Testing the correlations of five spins 1

Let Cᵢⱼ = ⟨Sᵢ·Sⱼ⟩, with ħ = 1. Does any state have these values?
  (a) C₁₂ = −1.6, C₁₃ = −0.3, C₁₄ = −1, C₁₅ = 0.5, C₂₃ = −0.9, C₂₄ = −0.5, C₂₅ = 0.4, C₃₄ = −1.3, C₃₅ = −0.6, C₄₅ = −0.9
  (b) C₁₂ = 0.4, C₁₃ = −1.4, C₁₄ = 0.2, C₁₅ = 0, C₂₃ = −0.4, C₂₄ = 0, C₂₅ = −1.2, C₃₄ = −0.2, C₃₅ = 0, C₄₅ = −0.8
  (c) C₁₂ = −0.1, C₁₃ = −0.3, C₁₄ = 0, C₁₅ = −1, C₂₃ = −1.1, C₂₄ = −0.6, C₂₅ = −0.3, C₃₄ = −0.7, C₃₅ = −0.2, C₄₅ = −1.2
  (d) C₁₂ = −0.4, C₁₃ = −1.2, C₁₄ = −0.4, C₁₅ = 0, C₂₃ = 0, C₂₄ = −0.4, C₂₅ = −1.2, C₃₄ = 0.4, C₃₅ = −0.4, C₄₅ = 0.4

(a) Each lies in a pair's range, [−2, 1]. The total spin S of a group fixes Σ Sᵢ·Sⱼ over its pairs at [S(S+1) − Σ s(s+1)]/2, and two groups with largest spins a ≥ b have a scalar product of at least −b(a + 1). So sums of C have floors, which the tables test on each group of sites.

For three sites, the sum over all pairs is at least (0 − 3·2)/2, at S = 0. The sum from each site in turn to the rest, such as C₁₂ + C₁₃, is at least (−1)·3.
sites | all pairs ≥ −3 | each site with the rest ≥ −3
1 2 3 | −2.8 | −1.9, −2.5, −1.2
1 2 4 | −3.1 | −2.6, −2.1, −1.5
1 2 5 | −0.7 | −1.1, −1.2, 0.9
1 3 4 | −2.6 | −1.3, −1.6, −2.3
1 3 5 | −0.4 | 0.2, −0.9, −0.1
1 4 5 | −1.4 | −0.5, −1.9, −0.4
2 3 4 | −2.7 | −1.4, −2.2, −1.8
2 3 5 | −1.1 | −0.5, −1.5, −0.2
2 4 5 | −1 | −0.1, −1.4, −0.5
3 4 5 | −2.8 | −1.9, −2.2, −1.5

So no state has them: C₁₂ + C₁₄ + C₂₄ = −1.6 − 1 − 0.5 = −3.1 is 3.3% beyond its floor.

(b) Each lies in a pair's range, [−2, 1].

sites | all pairs ≥ −3 | each site with the rest ≥ −3
1 2 3 | −1.4 | −1, 0, −1.8
1 2 4 | 0.6 | 0.6, 0.4, 0.2
1 2 5 | −0.8 | 0.4, −0.8, −1.2
1 3 4 | −1.4 | −1.2, −1.6, 0
1 3 5 | −1.4 | −1.4, −1.4, 0
1 4 5 | −0.6 | 0.2, −0.6, −0.8
2 3 4 | −0.6 | −0.4, −0.6, −0.2
2 3 5 | −1.6 | −1.6, −0.4, −1.2
2 4 5 | −2 | −1.2, −0.8, −2
3 4 5 | −1 | −0.2, −1, −0.8

For four sites, the sum over all pairs is at least (0 − 4·2)/2, at S = 0. The sum from each site in turn to the rest, such as C₁₂ + C₁₃ + C₁₄, is at least (−1)·4. The three ways of splitting them into two pairs give sums such as C₁₃ + C₁₄ + C₂₃ + C₂₄, of at least (−2)·3.
sites | all pairs ≥ −4 | each site with the rest ≥ −4 | two against two ≥ −6
1 2 3 4 | −1.4 | −0.8, 0, −2, 0 | −1.6, 0, −1.2
1 2 3 5 | −2.6 | −1, −1.2, −1.8, −1.2 | −3, 0, −2.2
1 2 4 5 | −1.4 | 0.6, −0.8, −0.6, −2 | −1, −0.4, −1.4
1 3 4 5 | −2.2 | −1.2, −1.6, −0.8, −0.8 | 0, −2.4, −2
2 3 4 5 | −2.6 | −1.6, −0.6, −1, −2 | −1.4, −2.6, −1.2

For five sites, the sum over all pairs is at least (0 − 5·2)/2, at S = 0. The sum from each site in turn to the rest, such as C₁₂ + C₁₃ + C₁₄ + C₁₅, is at least (−1)·5.
sites | all pairs ≥ −5 | each site with the rest ≥ −5
1 2 3 4 5 | −3.4 | −0.8, −1.2, −2, −0.8, −2

All pass, which alone proves nothing. They belong to the mixture of 40% (1,3)(2,5)↑₄, 40% (4,5)↑₁↑₂↓₃ and 20% (2,5)↑₁↓₃↑₄, where (i,j) is a singlet and an arrow a fully polarized spin.

(c) Each lies in a pair's range, [−2, 1].

sites | all pairs ≥ −3 | each site with the rest ≥ −3
1 2 3 | −1.5 | −0.4, −1.2, −1.4
1 2 4 | −0.7 | −0.1, −0.7, −0.6
1 2 5 | −1.4 | −1.1, −0.4, −1.3
1 3 4 | −1 | −0.3, −1, −0.7
1 3 5 | −1.5 | −1.3, −0.5, −1.2
1 4 5 | −2.2 | −1, −1.2, −2.2
2 3 4 | −2.4 | −1.7, −1.8, −1.3
2 3 5 | −1.6 | −1.4, −1.3, −0.5
2 4 5 | −2.1 | −0.9, −1.8, −1.5
3 4 5 | −2.1 | −0.9, −1.9, −1.4

sites | all pairs ≥ −4 | each site with the rest ≥ −4 | two against two ≥ −6
1 2 3 4 | −2.8 | −0.4, −1.8, −2.1, −1.3 | −2, −1.9, −1.7
1 2 3 5 | −3 | −1.4, −1.5, −1.6, −1.5 | −2.7, −2.4, −0.9
1 2 4 5 | −3.2 | −1.1, −1, −1.8, −2.5 | −1.9, −2.9, −1.6
1 3 4 5 | −3.4 | −1.3, −1.2, −1.9, −2.4 | −1.9, −3.2, −1.7
2 3 4 5 | −4.1 | −2, −2, −2.5, −1.7 | −1.8, −3.3, −3.1

So no state has them: C₂₃ + C₂₄ + C₂₅ + C₃₄ + C₃₅ + C₄₅ = −1.1 − 0.6 − 0.3 − 0.7 − 0.2 − 1.2 = −4.1 is 2.5% beyond its floor.

(d) Each lies in a pair's range, [−2, 1].

sites | all pairs ≥ −3 | each site with the rest ≥ −3
1 2 3 | −1.6 | −1.6, −0.4, −1.2
1 2 4 | −1.2 | −0.8, −0.8, −0.8
1 2 5 | −1.6 | −0.4, −1.6, −1.2
1 3 4 | −1.2 | −1.6, −0.8, 0
1 3 5 | −1.6 | −1.2, −1.6, −0.4
1 4 5 | 0 | −0.4, 0, 0.4
2 3 4 | 0 | −0.4, 0.4, 0
2 3 5 | −1.6 | −1.2, −0.4, −1.6
2 4 5 | −1.2 | −1.6, 0, −0.8
3 4 5 | 0.4 | 0, 0.8, 0

sites | all pairs ≥ −4 | each site with the rest ≥ −4 | two against two ≥ −6
1 2 3 4 | −2 | −2, −0.8, −0.8, −0.4 | −2, −0.4, −1.6
1 2 3 5 | −3.2 | −1.6, −1.6, −1.6, −1.6 | −2.4, −0.8, −3.2
1 2 4 5 | −2 | −0.8, −2, −0.4, −0.8 | −2, −0.4, −1.6
1 3 4 5 | −1.2 | −1.6, −1.2, 0.4, 0 | −0.4, −0.4, −1.6
2 3 4 5 | −1.2 | −1.6, 0, 0.4, −1.2 | −1.6, −0.4, −0.4

For five sites, the sum over all pairs is at least (0 − 5·2)/2, at S = 0. The sum from each site in turn to the rest, such as C₁₂ + C₁₃ + C₁₄ + C₁₅, is at least (−1)·5.
sites | all pairs ≥ −5 | each site with the rest ≥ −5
1 2 3 4 5 | −3.2 | −2, −2, −1.2, 0, −1.2

All pass. They belong to the mixture of 40% (2,5)↓₁↑₃↑₄, 40% (1,3)↓₂↑₄↑₅ and 20% (1,2)(3,5)↑₄.